Sturm sequences for a biaxial spin 4 in a field

A spin 4 has H = D(Sᶻ)² + bSᶻ + g[(S⁺)² + (S⁻)²]/2, in the sector of even Sᶻ. Enclose the two lowest levels E₀ and E₁ for
  (a) D = 2, b = 1, g = 1
  (b) D = −1, b = 1, g = 1
  (c) D = 1, b = 1, g = 2
  (d) D = −2, b = −3, g = 1

Bounds are rounded outwards (lower ones down, upper ones up), and square roots are rounded up. Percentages come from the rounded numbers as printed, and are rounded up.

(a) In the states with Sᶻ = 2k − 4, for k = 0 to 4, H is tridiagonal, and the squared element from k to k + 1 is cₖ = g²(k + 1)(2k + 1)(4 − k)(7 − 2k). The diagonal is d = (28, 6, 0, 10, 36), and c = (28, 90, 90, 28). With √c ≤ (5.3, 9.5, 9.5, 5.3), Gershgorin gives E₀ ≥ −19. Gaussian elimination writes H − E as a sum of squares, weighted by the pivots q₀ = d₀ − E and qₖ₊₁ = dₖ₊₁ − E − cₖ/qₖ. By Sylvester's law of inertia, as many are negative as there are levels below E. They are exact fractions, shown rounded:
E | pivots (rounded) | levels below E
−10.4 | 38.40, 15.67, 4.66, 1.07, 20.32 | 0
−10.3 | 38.30, 15.57, 4.52, 0.39, −26.39 | 1
6.6 | 21.40, −1.91, 40.56, 1.18, 5.69 | 1
6.7 | 21.30, −2.01, 37.97, 0.93, −0.81 | 2
So −10.4 < E₀ < −10.3 and 6.6 < E₁ < 6.7. E₁ − E₀ is 17 to within 0.6%.

(b) The diagonal is d = (−20, −6, 0, −2, −12), and c = (28, 90, 90, 28). With √c ≤ (5.3, 9.5, 9.5, 5.3), Gershgorin gives E₀ ≥ −25.3.
E | pivots (rounded) | levels below E
−22.5 | 2.50, 5.30, 5.52, 4.19, 3.82 | 0
−22.4 | 2.40, 4.73, 3.39, −6.18, 14.93 | 1
−16.4 | −3.60, 18.18, 11.45, 6.54, 0.12 | 1
−16.3 | −3.70, 17.87, 11.26, 6.31, −0.14 | 2
So −22.5 < E₀ < −22.4 and −16.4 < E₁ < −16.3. E₁ − E₀ is 6.1 to within 1.7%.

(c) The diagonal is d = (12, 2, 0, 6, 20), and c = (112, 360, 360, 112). With √c ≤ (10.6, 19, 19, 10.6), Gershgorin gives E₀ ≥ −38.
E | pivots (rounded) | levels below E
−26.3 | 38.30, 25.38, 12.11, 2.58, 2.90 | 0
−26.2 | 38.20, 25.27, 11.95, 2.08, −7.61 | 1
−2.4 | 14.40, −3.38, 108.98, 5.10, 0.42 | 1
−2.3 | 14.30, −3.53, 104.22, 4.85, −0.81 | 2
So −26.3 < E₀ < −26.2 and −2.4 < E₁ < −2.3. E₁ − E₀ is 23.9 to within 0.5%.

(d) The diagonal is d = (−20, −2, 0, −14, −44), and c = (28, 90, 90, 28). With √c ≤ (5.3, 9.5, 9.5, 5.3), Gershgorin gives E₀ ≥ −49.3.
E | pivots (rounded) | levels below E
−45 | 25.00, 41.88, 42.85, 28.90, 0.03 | 0
−44.9 | 24.90, 41.78, 42.75, 28.79, −0.07 | 1
−22.2 | 2.20, 7.47, 10.16, −0.66, 20.52 | 1
−22.1 | 2.10, 6.77, 8.80, −2.13, −8.74 | 2
So −45 < E₀ < −44.9 and −22.2 < E₁ < −22.1. E₁ − E₀ is 22.8 to within 0.5%.